Inner projections for two anyons with statistics parameter 2/3 in a trap, with van der Waals repulsion

Two anyons in a plane gain the phase exp(iπα), α = 2/3, on exchange, and their wavefunction vanishes at contact. They have H = ½(p₁² + p₂² + r₁² + r₂²) + V in oscillator units, with V = 200/r⁶ at distance r. E is the lowest level with relative angular momentum −2 + α and an unexcited centre of mass.

Bounds are rounded outwards (lower ones down, upper ones up). Gaps come from the printed numbers.

Write the state as f(r) times the free r^(4/3) exp(−r²/4). On f, H = 10/3 + K + V, and means ⟨…⟩ have the weight r^(11/3) exp(−r²/2). Here Krᵏ = k rᵏ − k(k + 8/3) rᵏ⁻², so Kr = −(11/3)/r + r and Kr² = −28/3 + 2r². Its levels are 0, 2, 4, … ⟨Krᵏ⟩ = 0 and ⟨r⟩ = μ = √2 Γ(17/6)/Γ(7/3) ≈ 2.048363 give ⟨r⁻¹⟩ = (3/11)μ, ⟨r²⟩ = 14/3, ⟨r³⟩ = (17/3)μ, ⟨r⁴⟩ = 280/9, ⟨r⁵⟩ = (391/9)μ, ⟨r⁶⟩ = 7280/27, ⟨r⁷⟩ = (11339/27)μ, ⟨r⁸⟩ = 232960/81, ⟨r⁹⟩ = (396865/81)μ and ⟨r¹⁰⟩ = 8852480/243.

Schwarz's inequality gives V ≥ |g⟩⟨g|/⟨g²/V⟩ for any g. Choosing g = (K − ε)f makes this weaker repulsion solvable: it lifts as many of K's levels above ε as the quadratic form G = ⟨fg⟩ + ⟨g²/V⟩ has negative directions. Try f = 1, with Kf = 0 and 1/V = r⁶/200:
⟨r⁶f²⟩ = ⟨r⁶⟩ = 7280/27.
So G = (182/135)ε² − ε, negative from 0 to 0.742. Hence E − 10/3 ≥ 0.741.

At ε = 1.51, one level must be lifted:
f = 1 − 0.4r − 0.37r²
g ≈ 1.46667/r + 1.94333 + 0.204r − 0.1813r² (used unrounded)
⟨fg⟩ ≈ ⟨1.46667/r + 1.35667 − 1.116r − 0.981933r² − 0.00296r³ + 0.067081r⁴⟩ ≈ −2.6397
⟨g²/V⟩ ≈ ⟨0.0107556r⁴ + 0.0285022r⁵ + 0.0218747r⁶ + 0.00130533r⁷ − 0.00331518r⁸ − 0.000369852r⁹ + 0.000164348r¹⁰⟩ ≈ 2.6327.
G ≈ −0.0070 < 0, so E − 10/3 ≥ 1.51. Bazley's projection on 1, 2, 4, 8 and 16 of K's eigenfunctions gives 0.741, 1.500, 1.557, 1.600 and 1.61405.

Building f from the first n of 1, r, r², …, with Rayleigh–Ritz in r, r², r³, …, encloses E − 10/3. Gaps are relative to V's shift of this level, about 1.61.
n | lower | upper | gap | time
2 | 1.31 | 2.44 | 70% | 9 ms
3 | 1.51 | 1.70 | 12% | 10 ms
4 | 1.593 | 1.657 | 4.0% | 20 ms
6 | 1.604 | 1.624 | 1.2% | 20 ms
8 | 1.6133 | 1.6194 | 0.38% | 30 ms
12 | 1.61472 | 1.61549 | 0.048% | 70 ms
16 | 1.61490 | 1.61503 | 0.0081% | 0.11 s
24 | 1.6149503 | 1.6149539 | 0.00022% | 0.27 s
So 4.9482836 ≤ E ≤ 4.9482873.